Rydberg blockade on a 25-site patch of the triangular lattice, at detuning Δ = −1

25 atoms sit on a triangular grid of spacing 1 (dots are empty):
 .   .   1   .   .
   2   3   4   .   5
 6   7   8   9  10
  11  12  13  14  15
16  17  18  19  20
  21  22  23   .  24
 .   .  25   .   .
A radius of 1.9 blockades 95 pairs. No such pair may be doubly excited. In units of half the Rabi frequency, H = −Σ σˣᵢ − Δk on the allowed configurations, where k counts excited atoms and Δ = −1. Bound the lowest energy E₀.

Bounds, including those on Hψ/ψ, ⟨k⟩ and the cliques' levels, are rounded outwards (lower ones down, upper ones up). Widths come from the printed bounds.

Keeping the blockade only inside the cliques {1,3,4,8}, {2,6,7,11}, {5,9,10,15}, {12,16,17}, {13,14,19,20}, {18,22,23,25}, {21}, {24} enlarges the space, which can only lower the energy. Each clique is then a superatom whose drive grows as √size, with lowest level −(−1 + √(1 + 4×4))/2 > −1.562, −(−1 + √(1 + 4×3))/2 > −1.303 and −(−1 + √(1 + 4×1))/2 > −0.619, so E₀ ≥ −5×1.562 − 1.303 − 2×0.619 = −10.351.

Off-diagonal elements are ≤ 0, so E₀ ≥ min Hψ/ψ for any ψ > 0 (Barta). The N(k) configurations with k excitations leave at most F(k) atoms free to be excited. Take ψ = 0.43ᵏ. Then Hψ/ψ (last column) is lowest for an excited set that leaves the most free:
k | N | such a set | its free atoms | F | −k/0.43 + k − 0.43F ≥
0 | 1 | {} | {1…25} | 25 | −10.75
1 | 25 | {5} | {1,2,3,4,6,7,8,11,12,13,14,16…25} | 21 | −10.36
2 | 205 | {5,24} | {1,2,3,4,6,7,8,11,12,13,14,16,17,18,21,22,23,25} | 18 | −10.4
3 | 696 | {5,14,24} | {1,2,3,4,6,7,11,12,16,17,21,22,23,25} | 14 | −10
4 | 1015 | {1,5,14,24} | {6,7,11,12,16,17,21,22,23,25} | 10 | −9.61
5 | 636 | {2,4,5,14,24} | {12,16,17,21,22,23,25} | 7 | −9.64
6 | 169 | {1,5,14,21,23,24} | {6,7,12} | 3 | −9.25
7 | 20 | {2,4,5,12,14,21,23} | {24} | 1 | −9.71
8 | 1 | {2,4,5,12,14,21,23,24} | {} | 0 | −10.61
So this ψ gives E₀ ≥ −10.75. From above, ψ = 0.35ᵏ weights the rows by N×0.1225ᵏ, mostly k = 0 (11.5%), k = 1 (35.3%), k = 2 (35.5%), k = 3 (14.8%) and k = 4 (2.6%). The unrounded weights give ⟨k⟩ ≥ 1.622, so E₀ ≤ −(−1 + 2/0.35)⟨k⟩ ≤ −7.64.

Now let ψ be any function of k. Barta gives E₀ ≥ −10.09 if every ratio r(k) = ψ(k+1)/ψ(k) has F(k)r(k) ≤ 10.09 + k − k/r(k−1). Rounding each down:
  r(0) = 10.09/25 → 0.4036
  r(1) = (10.09 + 1 − 1/0.4036)/21 → 0.4101
  r(2) = (10.09 + 2 − 2/0.4101)/18 → 0.4007
  r(3) = (10.09 + 3 − 3/0.4007)/14 → 0.4002
  r(4) = (10.09 + 4 − 4/0.4002)/10 → 0.4094
  r(5) = (10.09 + 5 − 5/0.4094)/7 → 0.411
  r(6) = (10.09 + 6 − 6/0.411)/3 → 0.4971
  r(7) = (10.09 + 7 − 7/0.4971)/1 → 3.0083
and finally 10.09 + 8 − 8/3.0083 ≈ 15 ≥ 0. This is a tridiagonal eigenproblem with squared off-diagonals (k+1)F(k) = 25, 42, 54, 56, 50, 42, 21, 8. Rayleigh's upper bound replaces F(k) by its mean (k+1)N(k+1)/N(k), giving 25, 2²×205/25 ≈ 32.8, 3²×696/205 ≈ 30.6, 4²×1015/696 ≈ 23.3, 5²×636/1015 ≈ 15.7, 6²×169/636 ≈ 9.57, 7²×20/169 ≈ 5.80, 8²×1/20 ≈ 3.20.

Or each excited atom brings its own factor:
atoms | neighbours | factor | true occupation ≈
5, 24 | 5: {9,10,15} | 0.47 | 0.16
1, 25 | 1: {2,3,4,8} | 0.39 | 0.12
2, 21 | 2: {1,3,6,7,8,11} | 0.44 | 0.07
6, 16 | 6: {2,3,7,11,12,16} | 0.38 | 0.08
4, 23 | 4: {1,3,7,8,9,10,13} | 0.44 | 0.07
10, 20 | 10: {4,5,9,13,14,15,20} | 0.37 | 0.05
15 | 15: {5,9,10,14,19,20,24} | 0.31 | 0.04
3, 22 | 3: {1,2,4,6,7,8,9,12} | 0.34 | 0.05
14 | 14: {8,9,10,13,15,18,19,20} | 0.45 | 0.08
7, 17 | 7: {2,3,4,6,8,11,12,13,17} | 0.38 | 0.05
11 | 11: {2,6,7,8,12,16,17,18,21} | 0.34 | 0.04
9, 19 | 9: {3,4,5,8,10,12,13,14,15,19} | 0.37 | 0.04
8, 18 | 8: {1,2,3,4,7,9,11,12,13,14,18} | 0.37 | 0.03
12 | 12: {3,6,7,8,9,11,13,16,17,18,19,22} | 0.44 | 0.04
13 | 13: {4,7,8,9,10,12,14,17,18,19,20,23} | 0.34 | 0.03
Of the 2768 configurations, none is worse than the first of these three:
  {3,5,11,13,22,24} excited, none free: 6 − 4/0.34 − 2/0.47 ≥ −10.021
  {3,11,13,15,22} excited, none free: 5 − 4/0.34 − 1/0.31 ≥ −9.991
  {1,7,9,16,18,20} excited, none free: 6 − 1/0.39 − 2/0.38 − 3/0.37 ≥ −9.936
So E₀ ≥ −10.021, against −10.75 with one factor.

Barta's and Rayleigh's bounds, each optimized separately, with parameters counted after symmetry and widths relative to the 7.8462 that driving provably gains:
  ψ(k), from the two tridiagonal eigenvalues (8 parameters): [−10.0873, −7.6771], 31%
  a factor per excited atom (15 parameters, 0.1 s): [−9.8307, −7.8226], 26%
  × a function of k (22 parameters, 0.1 s): [−8.6973, −7.8295], 11%
  × a factor per free atom (36 parameters, 0.2 s): [−7.9771, −7.8454], 1.7%
  × pair factors at distance 2 in the blockade graph (104 parameters, 2 s): [−7.8858, −7.8460], 0.51%
  eigenvector (all 2768 configurations): [−7.8463, −7.8462]

Eigenvectors also give E₀ ≥ −7.4432 at Δ = −1.25 and −8.2875 at −0.75. By concavity in Δ, the ground state's ⟨k⟩ lies between 4(7.8462 − 7.4432) = 1.612 and 4(8.2875 − 7.8462) = 1.7652.